Squares of differential operators for a quartic dispersion

(a) On the line, with p = −i d/dx, let H = p⁴ + px²p − 3p² + 3x⁴. Enclose E₀, the infimum of ⟨H⟩.
(b) As in (a), with H = p⁴ + 3px²p − 3p² + 3x⁴.
(c) As in (a), with H = p⁴ + 6px²p − 3p² + 3x⁴.

Bounds are rounded outwards (lower ones down, upper ones up). Gaps and percentages come from the rounded numbers as printed.

(a) H is real, so take ψ real. Products are reduced by parts: ∫fψψ′ = −½∫f′ψ², ∫fψ′ψ″ = −½∫f′ψ′² and ∫fψψ″ = ∫(½f″ψ² − fψ′²).

The squares
  ‖ψ″ − (1/2)x²ψ + (5/3)ψ‖² = ⟨p⁴ + px²p − (10/3)p² + (1/4)x⁴ − (5/3)x² + 16/9⟩
  (11/4)‖x²ψ − (4/33)ψ‖² = ⟨(11/4)x⁴ − (2/3)x² + 4/99⟩
  (1/3)‖ψ′ + (5/2)xψ‖² = ⟨(1/3)p² + (25/12)x² − 5/6⟩
  (1/4)‖xψ‖² = ⟨(1/4)x²⟩
add up to ⟨H + 65/66⟩, so E₀ ≥ −65/66 > −0.985.

Mixing xψ′ into the squares does better:
  ‖ψ″ + (69/40)x²ψ + (21/10)xψ′ + (29/20)ψ‖² = ⟨p⁴ + (24/25)px²p − 5p² + (4761/1600)x⁴ − (1173/200)x² + 1003/400⟩
  (39/1600)‖x²ψ + (44/39)xψ′ − (14/13)ψ‖² = ⟨(121/3900)px²p + (39/1600)x⁴ − (27/200)x² + 301/5200⟩
  (7/780)‖xψ′ + (15/14)ψ‖² = ⟨(7/780)px²p + 1/1456⟩
  2‖ψ′ + (69/40)xψ‖² = ⟨2p² + (4761/800)x² − 69/20⟩
  (39/800)‖xψ‖² = ⟨(39/800)x²⟩
These add up to ⟨H − 99/112⟩, so E₀ ≥ 99/112 > 0.883.

The state e^(−3x²/4) has ⟨p⁴⟩ = 27/16, ⟨px²p⟩ = 3/4, ⟨p²⟩ = 3/4 and ⟨x⁴⟩ = 1/3, so E₀ ≤ 27/16 + 3/4 − 9/4 + 1 = 19/16 < 1.188.

The state (1 − x²/5)e^(−3x²/5) has ⟨p⁴⟩ = 423/205, ⟨px²p⟩ = 131/164, ⟨p²⟩ = 35/41 and ⟨x⁴⟩ = 1475/5904, so E₀ ≤ 423/205 + 131/164 − 105/41 + 1475/1968 = 10339/9840 < 1.051.

So 0.883 ≤ E₀ ≤ 1.051, a gap of 6.1% of the height above the least value of H's Weyl symbol (2.77). Numerically (uncertified) E₀ ≈ 1.0163. On the same scale the lower bounds −0.985 and 0.883 miss it by 72% and 4.8%, and the upper bounds 1.188 and 1.051 by 6.2% and 1.3%.

(b) The squares
  ‖ψ″ − (3/2)x²ψ + (9/5)ψ‖² = ⟨p⁴ + 3px²p − (18/5)p² + (9/4)x⁴ − (27/5)x² + 6/25⟩
  (3/4)‖x²ψ − (2/15)ψ‖² = ⟨(3/4)x⁴ − (1/5)x² + 1/75⟩
  (3/5)‖ψ′ + 3xψ‖² = ⟨(3/5)p² + (27/5)x² − 9/5⟩
  (1/5)‖xψ‖² = ⟨(1/5)x²⟩
add up to ⟨H − 116/75⟩, so E₀ ≥ 116/75 > 1.546.

Mixing xψ′ into the squares does better:
  ‖ψ″ + (173/100)x²ψ + (127/50)xψ′ + (8/5)ψ‖² = ⟨p⁴ + (7479/2500)px²p − (287/50)p² + (29929/10000)x⁴ − (38233/5000)x² + 489/250⟩
  (71/10000)‖x²ψ + (58/71)xψ′ + (20/71)ψ‖² = ⟨(841/177500)px²p + (71/10000)x⁴ − (67/5000)x² − 19/17750⟩
  (13/3550)‖xψ′ − (20/13)ψ‖² = ⟨(13/3550)px²p + 66/4615⟩
  (137/50)‖ψ′ + (229/137)xψ‖² = ⟨(137/50)p² + (52441/6850)x² − 229/50⟩
  (3/685)‖xψ‖² = ⟨(3/685)x²⟩
These add up to ⟨H − 1697/650⟩, so E₀ ≥ 1697/650 > 2.610.

The state e^(−5x²/6) has ⟨p⁴⟩ = 25/12, ⟨px²p⟩ = 3/4, ⟨p²⟩ = 5/6 and ⟨x⁴⟩ = 27/100, so E₀ ≤ 25/12 + 9/4 − 5/2 + 81/100 = 793/300 < 2.644.

So 2.610 ≤ E₀ ≤ 2.644, a gap of 1.0% of the height above the least value of H's Weyl symbol (3.38). Numerically (uncertified) E₀ ≈ 2.6342. On the same scale the lower bounds 1.546 and 2.610 miss it by 32% and 0.72%, and the upper by 0.29%.

(c) The squares
  ‖ψ″ − (43/25)x²ψ + (46/25)ψ‖² = ⟨p⁴ + (86/25)px²p − (92/25)p² + (1849/625)x⁴ − (3956/625)x² − 34/625⟩
  (26/625)‖x²ψ − (11/13)ψ‖² = ⟨(26/625)x⁴ − (44/625)x² + 242/8125⟩
  (64/25)‖xψ′‖² = ⟨(64/25)px²p⟩
  (17/25)‖ψ′ + (52/17)xψ‖² = ⟨(17/25)p² + (2704/425)x² − 52/25⟩
  (16/425)‖xψ‖² = ⟨(16/425)x²⟩
add up to ⟨H − 684/325⟩, so E₀ ≥ 684/325 > 2.104.

Mixing xψ′ into the squares does better:
  ‖ψ″ + (17/10)x²ψ + 3xψ′ + (9/5)ψ‖² = ⟨p⁴ + (28/5)px²p − (33/5)p² + (289/100)x⁴ − (459/50)x² + 31/25⟩
  (11/100)‖x²ψ + (20/11)xψ′ + (4/11)ψ‖² = ⟨(4/11)px²p + (11/100)x⁴ − (13/25)x² − 16/275⟩
  (2/55)‖xψ′ + (3/4)ψ‖² = ⟨(2/55)px²p − 3/440⟩
  (18/5)‖ψ′ + (59/36)xψ‖² = ⟨(18/5)p² + (3481/360)x² − 59/10⟩
  (11/360)‖xψ‖² = ⟨(11/360)x²⟩
These add up to ⟨H − 189/40⟩, so E₀ ≥ 189/40 = 4.725.

The state e^(−3x²/4) has ⟨p⁴⟩ = 27/16, ⟨px²p⟩ = 3/4, ⟨p²⟩ = 3/4 and ⟨x⁴⟩ = 1/3, so E₀ ≤ 27/16 + 9/2 − 9/4 + 1 = 79/16 < 4.938.

So 4.725 ≤ E₀ ≤ 4.938, a gap of 5.2% of the height above the least value of H's Weyl symbol (4.10). Numerically (uncertified) E₀ ≈ 4.8453. On the same scale the lower bounds 2.104 and 4.725 miss it by 67% and 2.9%, and the upper by 2.3%.